Quantum bond vibrations in a C₁₄H₈ skeleton with two four-membered rings, one five-membered ring and one six-membered ring

In a Su–Schrieffer–Heeger model without Coulomb terms, 14 π electrons in all, each of spin ½, move on 14 carbon atoms, bonded along 1–2–3–4–5–1, 3–6–7–8–9–10–11–12–13–8, 6–14–10, 9–12. The one-electron matrix h has −t on each of the 17 bonds, and each t is the coordinate of its own untruncated oscillator, with the potential (t − 1)²/κ and the quantum ω. In units of an unstrained bond's hopping, κ = 0.4 and ω = 0.05. Enclose the ground energy E, counted from the free oscillators' zero-point energy.

Bounds are rounded outwards (lower ones down, upper ones up), and both terms of a bond's energy are rounded so as to lower it. The tables' gaps come from the printed numbers.

At t = 1, det(x + h) = x(x² + x − 1)(x² − 2)(x⁹ − x⁸ − 13x⁷ + 12x⁶ + 51x⁵ − 41x⁴ − 61x³ + 38x² + 10x − 4). The occupied Hückel levels are −2.601, −2.177, −1.540, −1.414, −0.687, −0.618, −0.262, which give −18.598. A Lewis structure that doubles 1–5, 3–4, 6–14, 8–13, 9–12, 10–11, at t = 1.4, gives E ≤ −6·2.4 = −14.4.

At any geometry the electrons' energy is at least −tr|X|, with X = h − μ, and tr|X| ≤ tr(A + XA⁻¹X)/2 for every matrix A > 0. That is quadratic in the t's, so H lies above a set of softened harmonic oscillators. For μ = 0 and a diagonal A, each atom adds −A/2. A bond gains −ct², with c the mean of 1/A on its two atoms, and its ground energy is −c/(1 − κc) + (ω/2)(√(1 − κc) − 1).
A = 2, as in McClelland's bound, gives E ≥ −14·1 − 17(0.625 + 0.0027) = −24.6709. Better, take A = 1.8 on the eight atoms with two bonds and 2.2 on the six atoms with three bonds:
three bonds of type 2–2: c = 5/9, 1 − κc = 7/9, energy −0.7143 − 0.003
ten bonds of type 2–3: c = 50/99, 1 − κc = 79/99, energy −0.633 − 0.0027
four bonds of type 3–3: c = 5/11, 1 − κc = 9/11, energy −0.5556 − 0.0024
So E ≥ −(8·1.8 + 6·2.2)/2 − 3·0.7173 − 10·0.6357 − 4·0.558 = −24.5409.

From above, relaxing the bonds to t = 1 + κp, with p the bond order, moves the levels to −3.12, −2.67, −1.91, −1.68, −0.91, −0.79, −0.44, at an elastic cost of 2.232. From the unrounded levels, that determinant gives E ≤ −20.816, and mixing in states with one phonon and one electron–hole pair gives E ≤ −20.837 (40 ms). The unrounded levels' HOMO–LUMO gap goes from 0.262 to 0.445. The tables give upper minus lower bound relative to the upper bound's gain over Hückel, here 2.239. The choice A = |X|, with μ at the Fermi level, makes the inequality exact at one geometry. At the relaxed one its diagonal is 1.59, 1.55, 1.86, 1.55, 1.59, 1.94, 1.48, 1.91, 1.64, 1.91, 1.37, 1.80, 1.37, 1.48. The first two rows are worked above, and each later bound is a separate certificate with a full matrix A.
A | E ≥ | gap
a number | −24.6709 | 171%
by number of bonds | −24.5409 | 165%
|X| with every t ≈ 1.22 | no bound: the oscillators are unstable | undefined
|X| at the relaxed geometry | −20.942 | 4.7%
optimized (30 ms) | −20.936 | 4.4%

At the relaxed geometry the comparison potential touches the true one and is convex, so for classical nuclei that geometry is the global minimum (to 10⁻⁶ in energy). The optimized A leaves frequencies of 0.52 to 0.91 times ω. Against the determinant it loses 0.120, 4.4% of that in the potential's minimum and 95.6% in zero-point energy, while the phonon admixture gains 0.021. Uncertified:
bonds | Hückel p | relaxed t | mean t in the lower bound
1–2, 4–5 | 0.67 | 1.27 | 1.27
1–5 | 0.62 | 1.25 | 1.24
2–3, 3–4 | 0.58 | 1.24 | 1.23
3–6 | 0.41 | 1.15 | 1.16
6–7, 6–14 | 0.59 | 1.24 | 1.24
7–8, 10–14 | 0.56 | 1.22 | 1.22
8–9, 9–10 | 0.64 | 1.26 | 1.25
8–13, 10–11 | 0.36 | 1.15 | 1.15
9–12 | 0.07 | 1.00 | 1.01
11–12, 12–13 | 0.69 | 1.28 | 1.27

one change | range of relaxed t | E ≥, relaxed A | E ≥, optimized A | E ≤ | gap
ω = 0.03 | as above | −20.892 | −20.889 | −20.829 | 2.7%
ω = 0.3 | as above | −21.571 | −21.437 | −20.927 | 22%
ω = 0.5 | as above | −22.074 | −21.784 | −20.985 | 33%
ω = 1 | as above | −23.331 | −22.553 | −21.096 | 58%
κ = 0.1 | 1.01 to 1.07 | −19.186 | −19.185 | −19.156 | 5.2%
κ = 0.2 | 1.01 to 1.14 | −19.772 | −19.770 | −19.715 | 4.9%
κ = 0.3 | 1.01 to 1.21 | −20.357 | −20.353 | −20.276 | 4.6%
κ = 1.2 | 0.91 to 1.84 | unstable | −25.682 | −25.363 | 4.7%
κ = 1.5 | 0.85 to 2.05 | unstable | −27.537 | −27.073 | 5.5%